Closed-form bounds for a C₂₂H₁₆ hydrocarbon with four hexagons in the Hubbard model

The molecule is C₂₂H₁₆, with the SMILES C=Cc1ccc2c(C=C)c3c(ccc4ccccc43)cc2c1. Its 22 carbons, numbered in that order, have one π orbital each, and the 25 bonds are 1–2–…–9, 10–11–…–19, 20–21–22, 3–22, 6–21, 7–10, 10–19, 11–20 and 14–19. The Hamiltonian is H = −t Σ hᵢⱼ + U Σ nᵢ↑nᵢ↓, where hᵢⱼ = Σσ (c†ᵢσ cⱼσ + h.c.) hops along a bond. Here t = 1 and U = 1, so energies are in units of t.

We bracket E₀, the lowest energy of this finite lattice model with 22 π electrons, from the bond graph and its spectrum. Working figures are rounded, while bounds come from interval arithmetic.

Bounds are rounded outwards (lower ones down, upper ones up), and working figures to the nearest. Gaps and percentages come from the printed bounds.

The graph is bipartite, with the 11 atoms 1, 3, 5, 7, 9, 11, 13, 15, 17, 19 and 21 on one sublattice and 11 on the other, so by Lieb's theorem the ground state has spin 0. Its adjacency matrix A has no zero eigenvalues, and the eigenvalues are ±x, where y = x² solves y¹¹ − 25y¹⁰ + 264y⁹ − … − 49 = 0. So x = 2.5344, 2.2256, 1.8877, 1.6823, 1.4400, 1.3148, 1.1392, 1, 0.7600, 0.6441 and 0.3701. Dropping the repulsion gives E₀ ≥ −2Σx ≥ −29.997.

At half filling the repulsion equals 0.5Σ(nᵢ − 1)². Shared equally among each atom's bonds, it leaves 25 dimers, whose lowest states are singlets at w/2 − √(w²/4 + 4), with w the mean of 1/degree over the two ends.

degrees | bonds | w | energy ≥
1 and 2 | 2 | 3/4 | −1.6599
2 and 2 | 5 | 1/2 | −1.7656
2 and 3 | 12 | 5/12 | −1.8025
3 and 3 | 6 | 1/3 | −1.8403

These add up to −44.8196, worse than dropping the repulsion. Give each atom all of its repulsion and half of each hop. Its d neighbours act as one orbital with hopping √d/2, so that star's lowest energy is 0.25 − √(0.0625 + d). With two of degree 1, 12 of degree 2 and eight of degree 3, E₀ ≥ −2×0.7808 − 12×1.1862 − 8×1.5000 = −27.7960.

Langer and Mattis's bound splits H − 5.5 by spin, into two copies of Tσ + 0.25Σsᵢ(nᵢσ − ½), where Tσ is one spin's hopping and sᵢ = 2nᵢ,−σ − 1 = ±1 is conserved. With s the diagonal matrix of those signs, each is at least −½tr√(A² + 0.0625 − 0.25(As + sA)). Changing sign on one sublattice reverses only the last term, so by concavity it can be dropped:
E₀ ≥ 5.5 − tr√(A² + 0.0625) ≈ 5.5 − 2(2.5467 + 2.2396 + 1.9042 + 1.7008 + 1.4615 + 1.3384 + 1.1663 + 1.0308 + 0.8001 + 0.6909 + 0.4466) = −25.1518, and the certified bound is E₀ ≥ −25.152.

From above, the free determinant has double occupancy 1/4 on each atom, so E₀ ≤ 5.5 − 2Σx ≤ −24.496.

The free determinant Φ can also be mixed with Σ(nᵢ↑ − ½)(nᵢ↓ − ½)Φ. Φ's bond orders pᵢⱼ = (sign A)ᵢⱼ run from 0.410 on 2–3 to 0.908 on 1–2. Before rounding, they have Σp⁴ = 4.3054 over all pairs and Σp³ = 6.1490 over bonds. By Wick's theorem the new state has norm² v = (22 + 2×4.3054)/16 = 1.9132, and lies (29.9964 + 2×6.1490)/(4v) = 5.5267 above Φ. This two-state mixture has about −24.4964 + 2.76335 − √(2.76335² + v), and gives E₀ ≤ −24.823.

With the two-state mixture, −25.152 ≤ E₀ ≤ −24.823, a gap of 1.3% of that state's binding energy from separate atoms. Redoing the closed-form constructions at other U gives:

U | E₀ ≥ | ≤ free determinant | ≤ two-state mixture | gap to the best of these
0.25 | −28.665 | −28.621 | −28.643 | 0.077%
0.5 | −27.415 | −27.246 | −27.331 | 0.31%
2 | −21.426 | −18.996 | −20.143 | 6.4%
3 | −18.518 | −13.496 | −15.718 | 18%
4 | −16.210 | −7.996 | −11.417 | 42%